Two protons and four neutrons in the 0g9/2 shell with an attraction in J = 1 pairs alone: bounds on the lowest I = 2, T = 1 level

Two protons and four neutrons occupy one j = 9/2 orbit, a finite basis of 20 states. In MeV,
H = −n₁,
where n_J counts the pairs of angular momentum J = 0, …, 9 (isospin 1 for even J, 0 for odd). The lowest level thus has as many J = 1 pairs as its quantum numbers permit. Bound E, the lowest of the 27 levels with total spin I = 2 and isospin T = 1.

After allowing for any numerical error, bounds are rounded outwards (lower ones down, upper ones up). Gaps and percentages come from the printed numbers.

⟨H⟩ depends only on the mean n_J ≥ 0, so minimizing it under any conditions that every state obeys bounds E from below. There are 6·5/2 = 15 pairs, so E ≥ 15·(−1) = −15. Written as a sum over pairs, T² fixes Y = n₀ + n₂ + n₄ + n₆ + n₈ at T(T + 1)/2 + 3·6·4/8 = 10. Likewise I² fixes X = 2 n₁ + 6 n₂ + 12 n₃ + 20 n₄ + 30 n₅ + 42 n₆ + 56 n₇ + 72 n₈ + 90 n₉ at I(I + 1) + 6·4·j(j + 1) = 6 + 594 = 600. These sum rules give −5.00, at n₁ = 5, n₆ = 13/3 and n₈ = 17/3.

The square of the rank-k multipole operator (k = 2, …, 9) can't be negative. Recoupled into pairs, it is G_k = 6 + 2 Σ R_k(J) n_J ≥ 0, with R_k(J) = −10(−1)^J{9/2 9/2 J; 9/2 9/2 k} (a 6j symbol). The isovector one (k ≥ 1) is G′_k = 18 + 2 (Σ_(J even) − 3 Σ_(J odd)) R_k(J) n_J ≥ 0. The SO(5) quasi-spin Casimir gives n₀ = [(6 − v)(20 − v)/4 + t(t + 1) − 2]/10 at seniority v and reduced isospin t. State counting allows (v, t) = (2, 1), (4, 2), (4, 1), (4, 0) and (6, 1), with n₀ = 9/5, 6/5, 4/5, 3/5 and 0, so n₀ ≤ 9/5.

Of these 18 inequalities the minimum violates five. Each step imposes the violated one that raises the bound most. Only the closest runners-up are named, and bounds come from the unrounded minima.
1. G′₉ = 18 − (92378 n₀ + 226746 n₁ + 50388 n₂ + 81396 n₃ + 11628 n₄ + 11628 n₅ + 969 n₆ + 513 n₇ + 19 n₈ + 3 n₉)/46189 is −6.64 there. Imposing G′₉ ≥ 0 gives E ≥ −3.64, at n₁ ≈ 3.63, n₆ ≈ 6.79, n₇ ≈ 1.37 and n₈ ≈ 3.21. In its place, G₃ (which was −5.5) would give −4.10, G′₂ (which was −15) would give −4.23 and G₅ (which was −1.7) would give −4.76.
2. G′₂ = 18 + (66 n₀ − 174 n₁ + 43 n₂ − 69 n₃ + n₄ + 57 n₅ − 32 n₆ + 96 n₇ − 12 n₈ − 108 n₉)/33 is −4.9 there. Imposing G′₂ ≥ 0 gives E ≥ −3.51, at n₁ ≈ 3.51, n₄ ≈ 2.81, n₆ ≈ 2.15, n₇ ≈ 1.49 and n₈ ≈ 5.04. In its place, G₃ (which was −0.83) would give −3.64.
3. G₃ = 6 − (6006 n₀ + 4550 n₁ + 2093 n₂ − 555 n₃ − 2429 n₄ − 2709 n₅ − 1120 n₆ + 1568 n₇ + 2940 n₈ − 1764 n₉)/3003 is −1.96 there. Imposing G₃ ≥ 0 gives E ≥ −3.20, at n₁ ≈ 3.19, n₄ ≈ 2.07, n₅ ≈ 1.81, n₆ ≈ 2.44 and n₈ ≈ 5.49. In its place, G′₄ (which was −1.9) would give −3.48.
4. G₅ = 6 − (858 n₀ + 338 n₁ − 247 n₂ − 387 n₃ − 17 n₄ + 339 n₅ + 104 n₆ − 376 n₇ + 204 n₈ − 36 n₉)/429 is −1.1 there. Imposing G₅ ≥ 0 gains nothing, but moves the minimum to n₁ ≈ 3.19, n₄ ≈ 1.80, n₅ ≈ 1.22, n₆ ≈ 3.41, n₇ ≈ 0.586 and n₈ ≈ 4.79.
Now all 18 hold, and G′₉ is no longer tight. The linear program's multipliers give a certificate, in which no term after the first is negative in this sector. Using Σ n_J = 15,
H = −351/110 + (5/11) n₀ + (1/4) n₂ + (13/28) n₃ + (1/16) G′₂ + (13/80) G₃ + (2/11) (Y − 10) + (1/165) (X − 600) ≥ −351/110.
Leaving out one group at a time, the linear program falls to −4.00 without the G′_k and to −3.48 without the odd-rank G_k, and can spare seniority or the even-rank G_k.

Trial states in this sector bound E from above. One of greatest G₂, with n_J ≈ 1.06, 0.67, 2.93, 1.04, 2.40, 0.27, 0.60, 0.02, 3.01, 2.99, gives E ≤ −0.67. The best I = 2, T = 1 vector in 577 determinants (40 ms), with n_J ≈ 0.45, 1.83, 1.09, 0.32, 1.90, 0.68, 3.21, 1.27, 3.35, 0.89, gives E ≤ −1.83. The best vector's excess of 1.37 MeV over −3.20 comes from the certificate's terms (multiplier times value in the unrounded state), led by (1/16)·7.63 for G′₂ (35%), (1/4)·1.09 for n₂ (20%), (13/80)·1.55 for G₃ (18%), (5/11)·0.448 for n₀ (15%) and (13/28)·0.324 for n₃ (11%). The other 1% is rounding.

For O of the form a†a†a† (T1) or a†a†a (T2), the three-body terms of O†O + OO† ≥ 0 cancel, which leaves 49 matrix conditions on the n_J, of size ≤ 10. Another minimum of the linear program violates 22, above all T2 at rank 1/2 and isospin 1/2. That one implies −7 n₀ − 74 n₁ + 42 n₂ + 97 n₃ + 13 n₄ + 64 n₅ + 29 n₆ + 20 n₇ − 16 n₈ + 9 n₉ ≥ 0, where step 4 has −101, and this cut alone gives −3.04. With all 49, a minimum (uncertified) has n_J ≈ 0.00, 2.51, 0.27, 0.34, 1.62, 0.46, 4.63, 1.60, 3.48, 0.09.
conditions | E ≥ | gap | time
sum rules | −5.00 | 203% | <1 ms
linear program | −3.20 | 88% | 2 ms
+ T1 | −3.20 | 88% | 20 ms
+ T2 | −2.51 | 44% | 50 ms
Gaps to the upper bound are shares of the 1.56 MeV of binding below −0.27, the mean energy of all T = 1 states. So −2.51 ≤ E ≤ −1.83 MeV, with the lower bound from the T2 row, whose own certificate isn't printed.

For 6 nucleons and I = 2, each isospin has its own value of Y, and so its own two lower bounds and upper bound:
T | levels | linear program | + T1, T2 | E ≤
0 | 10 | −3.38 | −2.69 | −1.39
1 | 27 | −3.20 | −2.51 | −1.83
2 | 9 | −2.78 | −1.97 | −0.90
3 | 2 | 0.00 | 0.00 | 0.01
The best trial state has T = 1, but these figures don't exclude T = 0 or 2 as the lowest.